# Onsager's bound, improved by the squares of the random-phase approximation: one C–H σ bond and one C–S σ bond of [HS···CH₃···SH]⁻ with C 1.85 Å from S5 and 3.99 Å from S7

The reacting complex [HS···CH₃···SH]⁻, with C 1.85 Å from S5 and 3.99 Å from S7, in a straight line. Bond lengths in Å: C–H3 1.08. We keep 4 electrons in 4 localized RHF/cc-pVDZ orbitals, and freeze the other 40. Filled in the mean field: 1 = σ(C–H3), 2 = σ(C–S5). Empty: 3 = σ*(C–S5), 4 = σ*(C–H3).

H = Σ h_pq E_pq + ½ Σ (pq|rs) (E_pq E_rs − δ_qr E_ps), where E_pq = a†_p↑ a_q↑ + a†_p↓ a_q↓. It is defined by these rounded integrals, in millihartree, with h_pq = h_qp and (pq|rs) = (qp|rs) = (rs|pq). Any others are zero.
h11 = −2000, h22 = −1879, h33 = −1231, h44 = −1103, h12 = −132, h13 = −49, h14 = −143, h23 = −224, h24 = −44, h34 = −37
(11|11) = 704, (11|22) = 376, (11|33) = 401, (11|44) = 636, (22|22) = 595, (22|33) = 512, (22|44) = 373, (33|33) = 503, (33|44) = 401, (44|44) = 629
(12|12) = 15, (13|13) = 22, (14|14) = 152, (23|23) = 125, (24|24) = 14, (34|34) = 21
(11|12) = 13, (11|13) = 3, (11|14) = 1, (11|23) = 109, (11|24) = 25, (11|34) = 6, (22|12) = 23, (22|13) = 27, (22|14) = 76, (22|23) = 22, (22|24) = 5, (22|34) = 8, (33|12) = 16, (33|13) = 17, (33|14) = 92, (33|23) = 56, (33|24) = 2, (33|34) = −2, (44|12) = 7, (44|13) = −1, (44|14) = −10, (44|23) = 111, (44|24) = 18, (44|34) = −1
(12|13) = 16, (12|14) = 10, (12|23) = 8, (12|24) = 11, (12|34) = 13, (13|14) = 6, (13|24) = 12, (13|34) = 18, (14|23) = 43, (14|24) = −6, (14|34) = −7, (23|24) = 4, (23|34) = −5, (24|34) = 15

Proved bounds are rounded outwards, the gaps between them come from the printed numbers, and a number after “at most” is rounded up. Means, estimates and other approximate numbers below are rounded one at a time, so a list of them can miss its exact total in the last digit, and one that shows as zero may just be small. The bounds and gains that are used to compare choices come from unrounded coefficients, so a proof with rounded ones can differ from them. Choices that are combined are tuned again together, so their gains do not simply add.

The aim is to bound the lowest energy E of 4 electrons from below, by writing H as nonnegative operators plus a one-electron operator. Write E12 for E_pq with p = 1 and q = 2, n1 = E11, T12 = E12 + E21 and |A|² = A†A.

## The repulsion as a sum of squares

Measure the densities from their mean-field values: δn1 = n1 − 2, δn2 = n2 − 2, δn3 = n3 and δn4 = n4. Let X_pq be δn_p for p = q and T_pq for p < q, and W = ½ Σ (pq|rs) X_pq X_rs, summed over p ≤ q and r ≤ s. Then H − W = Σ h_pq E_pq + J − S. Here J is the mean field's Hartree potential less its Hartree energy, and S = ½ Σ (pr|rq) E_pq is the self-interaction:
J = −4102 + 2160 n1 + 1942 n2 + 1826 n3 + 2018 n4 + 72 T12 + 60 T13 + 154 T14 + 262 T23 + 60 T24 + 28 T34
S = 446.5 n1 + 374.5 n2 + 335.5 n3 + 408 n4 + 15 T12 + 10.5 T13 + 10 T14 + 54.5 T23 + 14 T24 + 3.5 T34

Completing the square in each X in turn (a Cholesky factorization) writes W as a sum of squares of Hermitian operators, whose weights are all positive: δn1 352, δn2 197, δn3 25, δn4 24, T12 6.7, T13 2.3, T14 44, T23 35, T24 1.8, T34 0.59. Dropping W, as Onsager did, leaves
H ≥ −4102 − 286.5 n1 − 311.5 n2 + 259.5 n3 + 507 n4 − 75 T12 + 0.5 T13 + T14 − 16.5 T23 + 2 T24 − 12.5 T34
A one-electron operator is least when the lowest eigenvectors of its matrix are filled with two electrons each. Its eigenvalues, rounded down, are −375.3, −223.3, 259.3 and 507.6, so E ≥ −4102 − 2·375.3 − 2·223.3 = −5299.2. Here and below, weights and slacks are shown rounded, but the weights' signs and the bounds on the eigenvalues were checked in exact arithmetic.

## A trial state

H is small enough to diagonalize numerically, so we use the ground state and its energy to choose a short trial state, allowing up to seven configurations and 26 determinants in all. For an upper bound, mix these configurations, where |2200⟩ means a†_1↑ a†_1↓ a†_2↑ a†_2↓ acting on the vacuum, and so on:
φ1 = |2200⟩
φ2 = |0202⟩
φ3 = |2020⟩
φ4 = |↑↑↓↓⟩ − 2|↑↓↑↓⟩ + |↑↓↓↑⟩ + |↓↑↑↓⟩ − 2|↓↑↓↑⟩ + |↓↓↑↑⟩
φ5 = |0022⟩
φ6 = |0220⟩
The determinant |2200⟩ has the energy −2·2000 − 2·1879 + 704 + 595 + 4·376 − 2·15 = −4985. By the Slater–Condon rules, the lower triangle of ⟨φi|H + 4985|φj⟩ is
φ1: 0
φ2: 152, 1709
φ3: 125, 0, 1290
φ4: 258, 180, 180, 19098
φ5: 0, 125, 152, 258, 3011
φ6: 22, 21, 15, −78, 14, 1661
Take ψ = 100 φ1 − 9 φ2 − 9 φ3 − φ4 + φ5 − φ6. Then ⟨ψ|H + 4985|ψ⟩ = −286469 and ⟨ψ|ψ⟩ = 10176, so E ≤ −4985 − 286469/10176 ≤ −5013.1.

## Where the slack is

Dropping W treats every X as if it could stay at zero. But in |2200⟩ a transition density T_ia, from an orbital i to an emptier orbital a, has ⟨T_ia²⟩ = n_i − n_a, so the loss should be near ½ Σ (n_i − n_a)(ia|ia) = 22 + 152 + 125 + 14 = 313. The bounds are in fact about 286.1 apart, of which ⟨W⟩ in ψ is 261.1, and 24.9 is the one-electron operator's mean in ψ above its minimum. Rounding accounts for the remaining 0.1.

## Squares that nearly vanish on the ground state

The de-excitation E_ia gives zero on the mean-field state, so a square built around it wastes little. With a little T_ia added, w E_ia + c T_ia = (w + c) E_ia + c E_ai has the form of an annihilation operator of the random-phase approximation. For any C = Σ c_pq X_pq and w > 0,
|w E_ia + C|²/w = w E_ai E_ia + ½ (T_ia C + C T_ia) + C²/w + ½ [E_ai − E_ia, C].
The two middle terms come out of W. The commutator is a one-electron operator, by [E_pq, E_rs] = δ_qr E_ps − δ_ps E_rq. The first term has to be paid for by the gap between the two orbitals' levels, which are the coefficients of n_i and n_a in the bound on H above. The operator E_ai E_ia is at most 2, and vanishes if a is empty or i is full, so for any split w = u + v with u, v ≥ 0,
2u (2 − n_i) + 2v n_a − w E_ai E_ia ≥ 0.
Subtracting this from H raises level i by 2u and lowers level a by 2v. For an estimate take C = c T_ia alone. It uses up the term ½ K T_ia² of W, where K = (ia|ia), when c + c²/w = K/2, and its commutator c (n_a − n_i) then gains c for each electron that i has more than a. The levels meet when 2w + 2c reaches their gap Δ, which gives c = KΔ/(2K + 2Δ).

| excitation i → a | K | Δ | c | w | estimated gain |
| --- | --- | --- | --- | --- | --- |
| 1 → 3 | 22 | 546 | 10.6 | 262 | 21 |
| 1 → 4 | 152 | 793.5 | 64 | 333 | 128 |
| 2 → 3 | 125 | 571 | 51.3 | 234 | 103 |
| 2 → 4 | 14 | 818.5 | 7 | 402 | 14 |

Excitations that share an orbital have to share its distance from the Fermi level, so begin with the best set that share none, leaving out any that gains under a tenth as much as the largest. That is 1 → 4 and 2 → 3, for an estimated gain of 231. Once T_ia² is used up, W can stay positive only if its other terms with T_ia go too. So each further X_pq enters C with about (ia|pq)/(1 + 2c/w), less whatever any other squares already take of that coupling. Since all the levels have to fit around one Fermi level, we take w and its split into u and v from a numerical optimization of every coefficient, and then tune them to suit this rule for C.

For 1 → 4 take u = 100 and v = 190:
400 − 200 n1 + 380 n4 − 290 E41E14 ≥ 0
|290 E14 + C14|²/290 ≥ 0, with C14 = 61.8 T14 − 6 δn1 + 52 δn2 + 62 δn3 − 13 δn4 + 7 T12 + 4 T13 + 17.9 T23 − 4 T24 − 5 T34
½ [E41 − E14, C14] = −61.8 n1 + 61.8 n4 + 2 T12 + 2.5 T13 + 3.5 T14 + 3.5 T24 + 2 T34

For 2 → 3 take u = 110 and v = 76:
440 − 220 n2 + 152 n3 − 186 E32E23 ≥ 0
|186 E23 + C23|²/186 ≥ 0, with C23 = 48.5 T23 + 72 δn1 + 10 δn2 + 32 δn3 + 74 δn4 + 5 T12 + 11.5 T14 + 3 T24 − 3 T34
½ [E32 − E23, C23] = −48.5 n2 + 48.5 n3 + 2.5 T13 − 11 T23 + 1.5 T24 + 1.5 T34

Subtract all these nonnegative operators from H. An exact Cholesky factorization confirms that what remains of W is still a sum of squares. Its terms in the T_ia² are roughly
11 T13² + 0.32 T14² + 0.25 T23² + 6.9 T24²
Dropping it leaves
H ≥ −4942 − 24.7 n1 − 43 n2 + 59 n3 + 65.2 n4 − 77 T12 − 4.5 T13 − 2.5 T14 − 5.5 T23 − 3 T24 − 16 T34
Its eigenvalues, rounded down, are −111.9, 43.6, 46.2 and 78.4, so E ≥ −4942 − 2·111.9 + 2·43.6 = −5078.6.

The lower bound is at most 65.5 below the upper bound. Evaluating each nonnegative part in ψ shows where that slack lies.

| part | slack |
| --- | --- |
| the bound on E41E14 | 4.9 |
| the square for 1 → 4 | 6.5 |
| the bound on E32E23 | 3.1 |
| the square for 2 → 3 | 8.2 |
| what remains of W | 38.2 |
| the one-electron part | 4.5 |
| rounding of the total and of the rows above | 0.1 |

## What to add next

- A square for another excitation takes its exchange integral out of W, but competes for the same gaps.
- The bound on E_ai E_ia is loose when both electrons have moved from i to a. Squares of pair operators can put that slack to use. A plain square leaves a loss of K − 2c = K²/(K + Δ), which is roughly twice the pair's true correlation energy, so they should win back about half of that.
- Any sum q of the δn is an integer, so q(q + 1) ≥ 0 and q(q − 1) ≥ 0. Subtracting a multiple of the first spends some of W to lower those orbitals' levels, and of the second to raise them, which can leave more room for u and v.
- A leftover term in T_ia lets the one-electron part mix i and a without paying any repulsion. Centring the squares on another density adds that density's potential, which can cancel the term.

With every coefficient optimized numerically, the inequalities used so far would give about −5077.2. The table has a selection of candidates. The last column is how much each candidate would add to that, optimized in the same way (computed, not proved).

| candidate | evidence | gain |
| --- | --- | --- |
| a square for 1 → 3 | what remains of W's T13² term is 21 in ψ, and level 3 is now 84 above level 1 | 11.0 |
| a square for 2 → 4 | what remains of W's T24² term is 14 in ψ, and level 4 is now 108 above level 2 | 8.3 |
| pair squares for 1 → 4 | ½ K²/(K + Δ) ≈ 12.2 | 10.5 |
| pair squares for 2 → 3 | ½ K²/(K + Δ) ≈ 11.2 | 9.6 |
| a downward shift of levels 1 and 4 | now at −25 and 65 | 0.0 |
| an upward shift of levels 2 and 3 | now at −43 and 59 | 0.0 |
| new centres | T23 has the coefficient −6, and level 3 is now 102 above level 2 | 1.0 |

Go through the best candidates in order of gain, keeping each that still adds enough to those already kept, up to three now and two more in a second and last round. What counts as enough is set afresh in each round, from its best gain and the distance to the upper bound. Take a square for 1 → 3, pair squares for 1 → 4 and pair squares for 2 → 3, for a bound of about −5044.6.

After that the others would add: a square for 2 → 4, 10.3; a downward shift of levels 1 and 4, 0.0; an upward shift of levels 2 and 3, 0.0; new centres, 3.1.

Take a square for 2 → 4 as well, for a bound of about −5034.3.

## The improved proof

Start again from Onsager's form of H, with new weights and with operators D in place of the C. The weights are found as before, and the D follow the same rule as the C. With that rule and the rounding, the proof can fall short of the optimized bound.

With the pair operator P_p = a_p↓ a_p↑, the bound on E_ai E_ia still holds after subtracting 2u |P_i†|² + 2v |P_a|². Put in their place 2u |P_i† + t P_a†|² + 2v |P_a + t P_i|², which nearly vanish if −t is near the amplitude for moving the pair from i to a. Since 2 (P_a†P_i + P_i†P_a) = T_ia² − 2 E_ai E_ia + n_a − n_i, 2|P_i|² ≤ n_i and 2|P_a†|² ≤ 2 − n_a, that gives
2u (2 − n_i) + 2v n_a + ½ s (T_ia² + n_a − n_i) + u t² (2 − n_a) + v t² n_i − w E_ai E_ia ≥ 0,
where s = 2 (u + v) t and w = u + v + s. We round u t² and v t² up.

For 1 → 4 take u = 63, v = 150 and s = 55, so that t ≈ 0.13:
254.2 − 150.9 n1 + 326.4 n4 + 27.5 T14² − 268 E41E14 ≥ 0
|268 E14 + D14|²/268 ≥ 0, with D14 = 41.1 T14 − 8 δn1 + 57 δn2 + 66 δn3 − 16 δn4 + 7 T12 + 4.1 T13 + 18.4 T23 − 4.5 T24 − 5 T34
½ [E41 − E14, D14] = −41.1 n1 + 41.1 n4 + 2.25 T12 + 2.5 T13 + 4 T14 + 3.5 T24 + 2.05 T34

For 2 → 3 take u = 110, v = 55 and s = 46, so that t ≈ 0.14:
444.4 − 241.9 n2 + 130.8 n3 + 23 T23² − 211 E32E23 ≥ 0
|211 E23 + D23|²/211 ≥ 0, with D23 = 32.9 T23 + 83 δn1 + 11 δn2 + 36 δn3 + 86 δn4 + 5 T12 − 0.4 T13 + 14.5 T14 + 3.1 T24 − 3 T34
½ [E32 − E23, D23] = −32.9 n2 + 32.9 n3 + 0.2 T12 + 2.5 T13 − 12.5 T23 + 1.5 T24 + 1.55 T34

For 1 → 3 take u = 39 and v = 0:
156 − 78 n1 − 39 E31E13 ≥ 0
|39 E13 + D13|²/39 ≥ 0, with D13 = 8.5 T13 + 17 δn2 + 10 δn3 − 2 δn4 + 10 T12 + 0.6 T14 − 0.1 T23 + 4.8 T24 + 11 T34
½ [E31 − E13, D13] = −8.5 n1 + 8.5 n3 + 0.05 T12 − 5 T13 − 5.5 T14 + 5 T23 + 0.3 T34

For 2 → 4 take u = 0 and v = 32:
64 n4 − 32 E42E24 ≥ 0
|32 E24 + D24|²/32 ≥ 0, with D24 = 5.2 T24 + 17 δn1 + 2 δn2 + 12 δn4 + 6 T12 + 3.9 T13 − 0.5 T14 + 0.5 T23 + 9 T34
½ [E42 − E24, D24] = −5.2 n2 + 5.2 n4 + 0.25 T12 + 3 T14 − 4.5 T23 − 5 T24 + 0.25 T34

Subtract all these nonnegative operators from H. An exact Cholesky factorization confirms that what remains of W is still a sum of squares. Its terms in the T_ia² are roughly
0.11 T13² + 0.083 T14² + 0.20 T23² + 0.24 T24²
Dropping it leaves
H ≥ −4956.6 − 8 n1 − 31.5 n2 + 87.3 n3 + 70.3 n4 − 77.75 T12 + 0.5 T13 − 0.5 T14 − 4.5 T23 + 2 T24 − 16.65 T34
Its eigenvalues, rounded down, are −98.5, 58.4, 60.1 and 97.8, so E ≥ −4956.6 − 2·98.5 + 2·58.4 = −5036.8.

The lower bound is at most 23.7 below the upper bound. Evaluating each nonnegative part in ψ shows where that slack lies.

| part | slack |
| --- | --- |
| the bound on E41E14 | 1.1 |
| the square for 1 → 4 | 2.0 |
| the bound on E32E23 | 1.1 |
| the square for 2 → 3 | 1.6 |
| the bound on E31E13 | 1.3 |
| the square for 1 → 3 | 4.6 |
| the bound on E42E24 | 1.1 |
| the square for 2 → 4 | 2.7 |
| what remains of W | 3.5 |
| the one-electron part | 4.6 |
| rounding of the total and of the rows above | 0.1 |

## Result

So −5036.8 ≤ E ≤ −5013.1 is proved for this Hamiltonian. The window is 23.7 millihartree wide, against the 28.1 by which the upper bound lies below the mean-field determinant. Diagonalizing in floating point gives E ≈ −5013.7, which isn't part of the proof.

# The same method for one C–H σ bond and one C–S σ bond of [HS···CH₃···SH]⁻ with C 2.04 Å from S5 and 2.50 Å from S7

The reacting complex [HS···CH₃···SH]⁻, with C 2.04 Å from S5 and 2.50 Å from S7, in a straight line. Bond lengths in Å: C–H3 1.08. We keep 4 electrons in 4 localized RHF/cc-pVDZ orbitals, and freeze the other 40. Filled in the mean field: 1 = σ(C–H3), 2 = σ(C–S5). Empty: 3 = σ*(C–S5), 4 = σ*(C–H3).

H = Σ h_pq E_pq + ½ Σ (pq|rs) (E_pq E_rs − δ_qr E_ps), where E_pq = a†_p↑ a_q↑ + a†_p↓ a_q↓. It is defined by these rounded integrals, in millihartree, with h_pq = h_qp and (pq|rs) = (qp|rs) = (rs|pq). Any others are zero.
h11 = −1930, h22 = −1580, h33 = −1155, h44 = −1012, h12 = −108, h13 = −51, h14 = −106, h23 = −178, h24 = −40, h34 = −35
(11|11) = 714, (11|22) = 345, (11|33) = 430, (11|44) = 642, (22|22) = 526, (22|33) = 434, (22|44) = 334, (33|33) = 489, (33|44) = 420, (44|44) = 634
(12|12) = 13, (13|13) = 28, (14|14) = 153, (23|23) = 106, (24|24) = 9, (34|34) = 24
(11|12) = 2, (11|13) = 1, (11|14) = 5, (11|23) = 107, (11|24) = 20, (11|34) = −1, (22|12) = 24, (22|13) = 27, (22|14) = 54, (22|23) = −18, (22|24) = 7, (22|34) = 19, (33|12) = 12, (33|13) = 8, (33|14) = 98, (33|23) = 77, (33|24) = 6, (33|34) = 1, (44|13) = −1, (44|14) = −13, (44|23) = 104, (44|24) = 18, (44|34) = −4
(12|13) = 17, (12|14) = 8, (12|23) = 3, (12|24) = 8, (12|34) = 14, (13|14) = 1, (13|23) = −2, (13|24) = 12, (13|34) = 24, (14|23) = 41, (14|24) = −5, (14|34) = −2, (23|24) = 7, (23|34) = −4, (24|34) = 12

The aim is to bound the lowest energy E of 4 electrons from below, by writing H as nonnegative operators plus a one-electron operator.

## The repulsion as a sum of squares

Measure the densities from their mean-field values: δn1 = n1 − 2, δn2 = n2 − 2, δn3 = n3 and δn4 = n4. Then H − W = Σ h_pq E_pq + J − S.
J = −3860 + 2118 n1 + 1742 n2 + 1728 n3 + 1952 n4 + 52 T12 + 56 T13 + 118 T14 + 178 T23 + 54 T24 + 36 T34
S = 454 n1 + 327 n2 + 323.5 n3 + 410 n4 + 9.5 T12 + 5 T13 + 12 T14 + 44 T23 + 14.5 T24 + 2.5 T34

Completing the square in each X in turn (a Cholesky factorization) writes W as a sum of squares of Hermitian operators, whose weights are all positive: δn1 357, δn2 180, δn3 44, δn4 26, T12 5.6, T13 2.7, T14 36, T23 15, T24 1.0, T34 0.77. Dropping W, as Onsager did, leaves
H ≥ −3860 − 266 n1 − 165 n2 + 249.5 n3 + 530 n4 − 65.5 T12 − 44 T23 − 0.5 T24 − 1.5 T34
Its eigenvalues, rounded down, are −299, −136.9, 254.2 and 530, so E ≥ −3860 − 2·299 − 2·136.9 = −4731.8.

## A trial state

H is small enough to diagonalize numerically, so we use the ground state and its energy to choose a short trial state, allowing up to seven configurations and 26 determinants in all. For an upper bound, mix these configurations, where |2↑↓0⟩ means a†_1↑ a†_1↓ a†_2↑ a†_3↓ acting on the vacuum, and so on:
φ1 = |2200⟩
φ2 = |0202⟩
φ3 = |2020⟩
φ4 = |↑↑↓↓⟩ − 2|↑↓↑↓⟩ + |↑↓↓↑⟩ + |↓↑↑↓⟩ − 2|↓↑↓↑⟩ + |↓↓↑↑⟩
φ5 = |0220⟩
φ6 = |2↑↓0⟩ − |2↓↑0⟩
φ7 = |0022⟩
The determinant |2200⟩ has the energy −2·1930 − 2·1580 + 714 + 526 + 4·345 − 2·13 = −4426. By the Slater–Condon rules, the lower triangle of ⟨φi|H + 4426|φj⟩ is
φ1: 0
φ2: 153, 1720
φ3: 106, 0, 1123
φ4: 246, 162, 162, 17580
φ5: 28, 24, 13, −84, 1495
φ6: 2, 0, 192, 258, −34, 1188
φ7: 0, 106, 153, 246, 9, 0, 2847
Take ψ = 200 φ1 − 17 φ2 − 19 φ3 − 3 φ4 − 3 φ5 + 3 φ6 + 2 φ7. Then ⟨ψ|H + 4426|ψ⟩ = −1086568 and ⟨ψ|ψ⟩ = 40789, so E ≤ −4426 − 1086568/40789 ≤ −4452.6.

## Where the slack is

Dropping W treats every X as if it could stay at zero. But in |2200⟩ a transition density T_ia, from an orbital i to an emptier orbital a, has ⟨T_ia²⟩ = n_i − n_a, so the loss should be near ½ Σ (n_i − n_a)(ia|ia) = 28 + 153 + 106 + 9 = 296. The bounds are in fact about 279.2 apart, of which ⟨W⟩ in ψ is 249.2, and 29.9 is the one-electron operator's mean in ψ above its minimum. Rounding accounts for the remaining 0.1.

## Squares that nearly vanish on the ground state

| excitation i → a | K | Δ | c | w | estimated gain |
| --- | --- | --- | --- | --- | --- |
| 1 → 3 | 28 | 515.5 | 13.3 | 244 | 27 |
| 1 → 4 | 153 | 796 | 64 | 334 | 128 |
| 2 → 3 | 106 | 414.5 | 42 | 165 | 84 |
| 2 → 4 | 9 | 695 | 4.4 | 343 | 9 |

Excitations that share an orbital have to share its distance from the Fermi level, so begin with the best set that share none, leaving out any that gains under a tenth as much as the largest. That is 1 → 4 and 2 → 3, for an estimated gain of 212. Once T_ia² is used up, W can stay positive only if its other terms with T_ia go too. So each further X_pq enters C with about (ia|pq)/(1 + 2c/w), less whatever any other squares already take of that coupling.

For 1 → 4 take u = 100 and v = 190:
400 − 200 n1 + 380 n4 − 290 E41E14 ≥ 0
|290 E14 + C14|²/290 ≥ 0, with C14 = 62.1 T14 − 3 δn1 + 39 δn2 + 65 δn3 − 15 δn4 + 5 T12 + T13 + 19.6 T23 − 4 T24 − T34
½ [E41 − E14, C14] = −62.1 n1 + 62.1 n4 + 2 T12 + 0.5 T13 + 6 T14 + 2.5 T24 + 0.5 T34

For 2 → 3 take u = 71 and v = 44:
284 − 142 n2 + 88 n3 − 115 E32E23 ≥ 0
|115 E23 + C23|²/115 ≥ 0, with C23 = 38.1 T23 + 64 δn1 − 14 δn2 + 41 δn3 + 63 δn4 + T12 − T13 + 7.8 T14 + 5 T24 − 2 T34
½ [E32 − E23, C23] = −38.1 n2 + 38.1 n3 + 0.5 T12 + 0.5 T13 − 27.5 T23 + T24 + 2.5 T34

Subtract all these nonnegative operators from H. An exact Cholesky factorization confirms that what remains of W is still a sum of squares. Its terms in the T_ia² are roughly
14 T13² + 0.57 T14² + 0.95 T23² + 4.2 T24²
Dropping it leaves
H ≥ −4544 − 3.9 n1 + 15.1 n2 + 123.4 n3 + 87.9 n4 − 68 T12 − T13 − 6 T14 − 16.5 T23 − 4 T24 − 4.5 T34
Its eigenvalues, rounded down, are −64.2, 71.6, 87.8 and 127.1, so E ≥ −4544 − 2·64.2 + 2·71.6 = −4529.2.

The lower bound is at most 76.6 below the upper bound.

| part | slack |
| --- | --- |
| the bound on E41E14 | 4.6 |
| the square for 1 → 4 | 7.1 |
| the bound on E32E23 | 2.2 |
| the square for 2 → 3 | 11.5 |
| what remains of W | 40.5 |
| the one-electron part | 10.6 |
| rounding of the total and of the rows above | 0.1 |

## What to add next

With every coefficient optimized numerically, the inequalities used so far would give about −4525.0. The table has a selection of candidates. The last column is how much each candidate would add to that, optimized in the same way (computed, not proved).

| candidate | evidence | gain |
| --- | --- | --- |
| a square for 1 → 3 | what remains of W's T13² term is 27 in ψ, and level 3 is now 127 above level 1 | 14.1 |
| a square for 2 → 4 | what remains of W's T24² term is 8 in ψ, and level 4 is now 73 above level 2 | 8.2 |
| pair squares for 1 → 4 | ½ K²/(K + Δ) ≈ 12.3 | 10.3 |
| pair squares for 2 → 3 | ½ K²/(K + Δ) ≈ 10.8 | 13.0 |
| an upward shift of levels 1 and 4 | now at −4 and 88 | 0.0 |
| a downward shift of levels 2 and 3 | now at 15 and 123 | 0.0 |
| new centres | T23 has the coefficient −17, and level 3 is now 108 above level 2 | 8.1 |

Take a square for 1 → 3, pair squares for 2 → 3 and pair squares for 1 → 4, for a bound of about −4486.3.

After that the others would add: a square for 2 → 4, 7.5; an upward shift of levels 1 and 4, 0.0; a downward shift of levels 2 and 3, 0.0; new centres, 7.0.

Take a square for 2 → 4 and new centres as well, for a bound of about −4474.7.

## The improved proof

Start again from Onsager's form of H, with new weights and with operators D in place of the C.

For 1 → 4 take u = 53, v = 164 and s = 56, so that t ≈ 0.13:
213.8 − 131.2 n1 + 355.1 n4 + 28 T14² − 273 E41E14 ≥ 0
|273 E14 + D14|²/273 ≥ 0, with D14 = 41.3 T14 − 5 δn1 + 43 δn2 + 70 δn3 − 18 δn4 + 6 T12 + 0.8 T13 + 19.4 T23 − 4.2 T24 − T34
½ [E41 − E14, D14] = −41.3 n1 + 41.3 n4 + 2.1 T12 + 0.5 T13 + 6.5 T14 + 3 T24 + 0.4 T34

For 2 → 3 take u = 84, v = 44 and s = 37, so that t ≈ 0.14:
339.6 − 185.5 n2 + 104.7 n3 + 18.5 T23² − 165 E32E23 ≥ 0
|165 E23 + D23|²/165 ≥ 0, with D23 = 28.2 T23 + 80 δn1 − 18 δn2 + 50 δn3 + 79 δn4 + 2 T12 − 1.2 T13 + 11.7 T14 + 5.3 T24 − 3 T34
½ [E32 − E23, D23] = −28.2 n2 + 28.2 n3 + 0.6 T12 + T13 − 34 T23 + 1.5 T24 + 2.65 T34

For 1 → 3 take u = 53 and v = 0:
212 − 106 n1 − 53 E31E13 ≥ 0
|53 E13 + D13|²/53 ≥ 0, with D13 = 11.2 T13 + 18 δn2 + 5 δn3 − δn4 + 11 T12 + 0.2 T14 − 0.4 T23 + 6.7 T24 + 16 T34
½ [E31 − E13, D13] = −11.2 n1 + 11.2 n3 + 0.2 T12 − 2.5 T13 − 8 T14 + 5.5 T23 + 0.1 T34

For 2 → 4 take u = 0 and v = 14:
28 n4 − 14 E42E24 ≥ 0
|14 E24 + D24|²/14 ≥ 0, with D24 = 2.8 T24 + 11 δn1 + 4 δn2 + 3 δn3 + 9 δn4 + 4 T12 + 1.8 T13 − 0.2 T14 + 0.4 T23 + 6 T34
½ [E42 − E24, D24] = −2.8 n2 + 2.8 n4 + 0.1 T12 + 2 T14 − 3 T23 − 2.5 T24 + 0.2 T34

To recentre, replace each X by X − x in the D and in what remains of W, and each E_ia in its square by E_ia − x_ia/2. These squares stay nonnegative, and the commutators don't change. The x are tuned numerically along with the weights, and x_ia tends to have the opposite sign to the leftover coefficient of T_ia:
−0.04 for δn1, −0.02 for δn2, 0.04 for δn3, 0.04 for δn4, 0.06 for T12, −0.04 for T13, −0.02 for T14, 0.08 for T23, 0.02 for T24, 0.08 for T34
The old squares minus the new ones is linear in the X, and joins the one-electron part. It is Σ (pq|rs) x_pq (X_rs − ½ x_rs) + ½ Σ (w − 2s) x_ia (T_ia − ½ x_ia). That comes to
−45.3317 + 16.28 n1 + 5.9 n2 + 15.28 n3 + 18.46 n4 + 1.38 T12 + 0.52 T13 + 0.91 T14 + 14.7 T23 + 1.96 T24 + 1.3 T34

Subtract all these nonnegative operators from H. An exact Cholesky factorization confirms that what remains of W is still a sum of squares. Its terms in the T_ia² are roughly
0.19 T13² + 0.12 T14² + 0.087 T23² + 0.058 T24²
Dropping it leaves
H ≥ −4670.7317 + 39.98 n1 + 57.4 n2 + 120.68 n3 + 121.26 n4 − 67.12 T12 + 1.52 T13 + 0.41 T14 + 2.2 T23 − 0.54 T24 − 3.55 T34
Its eigenvalues, rounded down, are −19.1, 116.2, 117.4 and 124.6, so E ≥ −4670.7317 − 2·19.1 + 2·116.2 = −4476.5317.

The lower bound is at most 24.0 below the upper bound.

| part | slack |
| --- | --- |
| the bound on E41E14 | 1.3 |
| the square for 1 → 4 | 1.8 |
| the bound on E32E23 | 1.1 |
| the square for 2 → 3 | 2.6 |
| the bound on E31E13 | 1.8 |
| the square for 1 → 3 | 5.8 |
| the bound on E42E24 | 0.5 |
| the square for 2 → 4 | 1.7 |
| what remains of W | 3.8 |
| the one-electron part | 3.4 |
| rounding of the total and of the rows above | 0.2 |

## Result

So, rounding outwards, −4476.6 ≤ E ≤ −4452.6 is proved for this Hamiltonian. The window is 24.0 millihartree wide, against the 26.6 by which the upper bound lies below the mean-field determinant. Diagonalizing in floating point gives E ≈ −4453.3, which isn't part of the proof.